Handy–Bessis bounds for the potential 2r² + 0.1r³ (three dimensions, ℓ = 0)

A particle in three dimensions has H = ½p² + V(r), with V = 2r² + 0.1r³ and ħ = m = 1. Its angular momentum is ℓ = 0. Bound the lowest level of this sector, E₀.

Bounds, including derived ones, are rounded outwards (lower ones down, upper ones up). Widths and widening factors come from the printed numbers.

The reduced radial function u obeys −0.5u″ + Uu = Eu, with U = V, and vanishes at the origin like r. The lowest state has no node, so μₜ = ∫rᵗ Gu dr, with G = r, are the moments of a positive measure. For a test function Gh, (H − E)Gh = GR with
  R = −0.5h″ − r⁻¹h′ + (0.1r³ + 2r² − E)h.
At E = E₀, ∫GRu dr = 0. Taking h = rᵗ gives
  0.1μₜ₊₃ + 2μₜ₊₂ − Eμₜ − 0.5t(t + 1)μₜ₋₂ = 0
With μ₀ = 1, in terms of E, μ₁, μ₋₁ and μ₂,
  μ₃ = 10E − 20μ₂
  μ₄ = −200E + 10Eμ₁ + 10μ₋₁ + 400μ₂
  μ₅ = 30 + 4000E − 200Eμ₁ − 200μ₋₁ − 8000μ₂ + 10Eμ₂
  μ₆ = −600 − 80000E + 100E² + 60μ₁ + 4000Eμ₁ + 4000μ₋₁ + 160000μ₂ − 400Eμ₂

Their Hankel matrix must be positive, also when weighted by r⁻¹. For instance,
  μ₁μ₃ − μ₂² = 10Eμ₁ − 20μ₁μ₂ − μ₂² ≥ 0
  μ₂μ₄ − μ₃² = −100E² + 200Eμ₂ + 10Eμ₁μ₂ + 10μ₂μ₋₁ ≥ 0
Where that fails, some h has R > 0, which the integral above forbids at E₀. At E = 2.3,
  h = r³ + 10r² − 45r + 48
  h′ = 3r² + 20r − 45
  h″ = 6r + 20
  R = 0.1r⁶ + 3r⁵ + 15.5r⁴ − 87.5r³ + 73r² + 97.5r − 140.4 + 45r⁻¹
R is positive for r > 0, with minimum 2.1 at r ≈ 0.675. As h > 0 too, the local energy E + R/h exceeds E, and E₀ > 2.3 (Barta).
At E = 3.5,
  h = r⁵ + 1000r⁴ − 5000r³ + 7600r² − 1200r − 3580
  h′ = 5r⁴ + 4000r³ − 15000r² + 15200r − 1200
  h″ = 20r³ + 12000r² − 30000r + 15200
  R = 0.1r⁸ + 102r⁷ + 1500r⁶ − 9243.5r⁵ + 11580r⁴ + 14727r³ − 43760r² + 34200r − 10270 + 1200r⁻¹
R is positive for r > 0, with minimum 15 at r ≈ 1.08. Here h changes sign at r ≈ 1.57. Kept only where h < 0, so that hR < 0, the test function is a trial state of energy below E, so E₀ < 3.5.
The table has the best bounds found as more moments are used, each with an exactly checked h. Diagonalization guides the search for E. The interval's width is relative to the first excitation energy in this sector, E₁ − E₀ ≈ 4.19.

moments up to | matrix size | E₀ | width | seconds
r⁴ | 3 | none | — | 0.07
r⁶ | 4 | ≥ 2.5 | — | 0.02
r⁸ | 5 | [2.91, 3.41] | 0.12 | 0.03
r¹⁰ | 6 | [2.97, 3.098] | 0.031 | 0.03
r¹² | 7 | [3.070, 3.096] | 0.0062 | 0.04
r¹⁴ | 8 | [3.0760, 3.0787] | 6.4×10⁻⁴ | 0.04
r¹⁶ | 9 | [3.07702, 3.07758] | 1.3×10⁻⁴ | 0.05
r²⁰ | 11 | [3.077474, 3.0774869] | 3.1×10⁻⁶ | 0.09
r²⁴ | 13 | [3.07748222, 3.07748256] | 8.1×10⁻⁸ | 0.1

With moments up to r¹⁰: leaving out the matrix weighted by r⁻¹ widens the interval to [1.6, 4.7], by a factor of 24. Any positive factor may multiply both the measure and the test function, which changes the recursion. With moments up to r¹⁰, and factors scaled to the diagonalized state's size:

factor | E₀ | width
exp(−0.8r) | [3.056, 3.125] | 0.016
exp(−2r) | [3.056, 3.089] | 0.0079
exp(−5r) | [3.048, 3.087] | 0.0093
exp(−0.4r²) | [3.0750, 3.083] | 0.0019
exp(−r²) | [3.0774773, 3.077504] | 6.4×10⁻⁶
exp(−3r²) | ≤ 3.32 | —

With the factor exp(−r²),
  R = −0.5h″ + (2r − r⁻¹)h′ + (0.1r³ + 3 − E)h
  0.1μₜ₊₃ + [(2t + 3) − E]μₜ − 0.5t(t + 1)μₜ₋₂ = 0
At E = 3.055,
  h = r³ − 10r² − 2r + 340
  h′ = 3r² − 20r − 2
  h″ = 6r − 20
  R = 0.1r⁶ − r⁵ − 0.2r⁴ + 39.945r³ − 39.45r² − 9.89r + 11.3 + 2r⁻¹
R is positive for r > 0, with minimum 0.70 at r ≈ 0.815. Also h > 0, so E₀ > 3.055.
At E = 3.079,
  h = r³ + 2.4r² − 0.1r − 106
  h′ = 3r² + 4.8r − 0.1
  h″ = 6r + 4.8
  R = 0.1r⁶ + 0.24r⁵ − 0.01r⁴ − 4.679r³ + 9.4104r² − 6.1921r + 1.174 + 0.1r⁻¹
R is positive for r > 0, with minimum 0.024 at r ≈ 0.609. Here h changes sign at r ≈ 4.06, so E₀ < 3.079.

moments up to | E₀ with this factor | width | seconds
r⁴ | none | — | 0.1
r⁶ | [3.061, 3.0782] | 0.0041 | 0.02
r⁸ | [3.077436, 3.0782] | 1.8×10⁻⁴ | 0.03
r¹⁰ | [3.0774773, 3.077504] | 6.4×10⁻⁶ | 0.03
r¹² | [3.07748194, 3.0774841] | 5.2×10⁻⁷ | 0.04
r¹⁴ | [3.07748224, 3.07748239] | 3.6×10⁻⁸ | 0.05

Perturbation theory about the Coulomb potential −2/r, whose lowest state is r exp(−2r), multiplies that state by 1 + h₁ + h₂ + …, with
  h₁ = (960r − 255r² − 170r³ − 6r⁴)/480
  h₂ = (223890975r² − 114163350r³ − 39295410r⁴ + 30274608r⁵ + 9546880r⁶ + 582720r⁷ + 10080r⁸)/129024000
Its partial sums, of the terms as rounded, compare with the best bounds on E₀ as follows.

order | energy term | sum | (sum − nearer bound)/(E₁ − E₀)
0 and 1 | 115/32 ≈ 3.594 | 3.594 | 0.12
2 | ≈ −1.206 | 2.388 | −0.16
3 | ≈ 5.400 | 7.788 | 1.1
4 | ≈ −70.429 | −62.641 | −16

Let E* be the lowest level for ℓ = 1. With test functions r² exp(−r²) h,
  R = −0.5h″ + (2r − 2r⁻¹)h′ + (0.1r³ + 5 − E)h
  0.1μₜ₊₃ + [(2t + 5) − E]μₜ − 0.5t(t + 3)μₜ₋₂ = 0
  μ₃ = −50 + 10E
  μ₄ = −70μ₁ + 10Eμ₁ + 20μ₋₁
  μ₅ = 50 − 90μ₂ + 10Eμ₂
At E = 5.12,
  h = r³ − 10r² − 5r + 300
  h′ = 3r² − 20r − 5
  h″ = 6r − 20
  R = 0.1r⁶ − r⁵ − 0.5r⁴ + 35.88r³ − 38.8r² − 18.4r + 14 + 10r⁻¹
R is positive for r > 0, with minimum 1.2 at r ≈ 1.03. Also h > 0, so E* > 5.12.
At E = 5.156,
  h = r³ + 5r² − r − 150.6
  h′ = 3r² + 10r − 1
  h″ = 6r + 10
  R = 0.1r⁶ + 0.5r⁵ − 0.1r⁴ − 9.216r³ + 19.22r² − 10.844r − 1.5064 + 2r⁻¹
R is positive for r > 0, with minimum 0.049 at r ≈ 0.787. Here h changes sign at r ≈ 4.12, so E* < 5.156.
Moments up to r¹⁴ put E* in [5.15413866, 5.15413873], and E* − E₀ in [2.07665627, 2.07665649].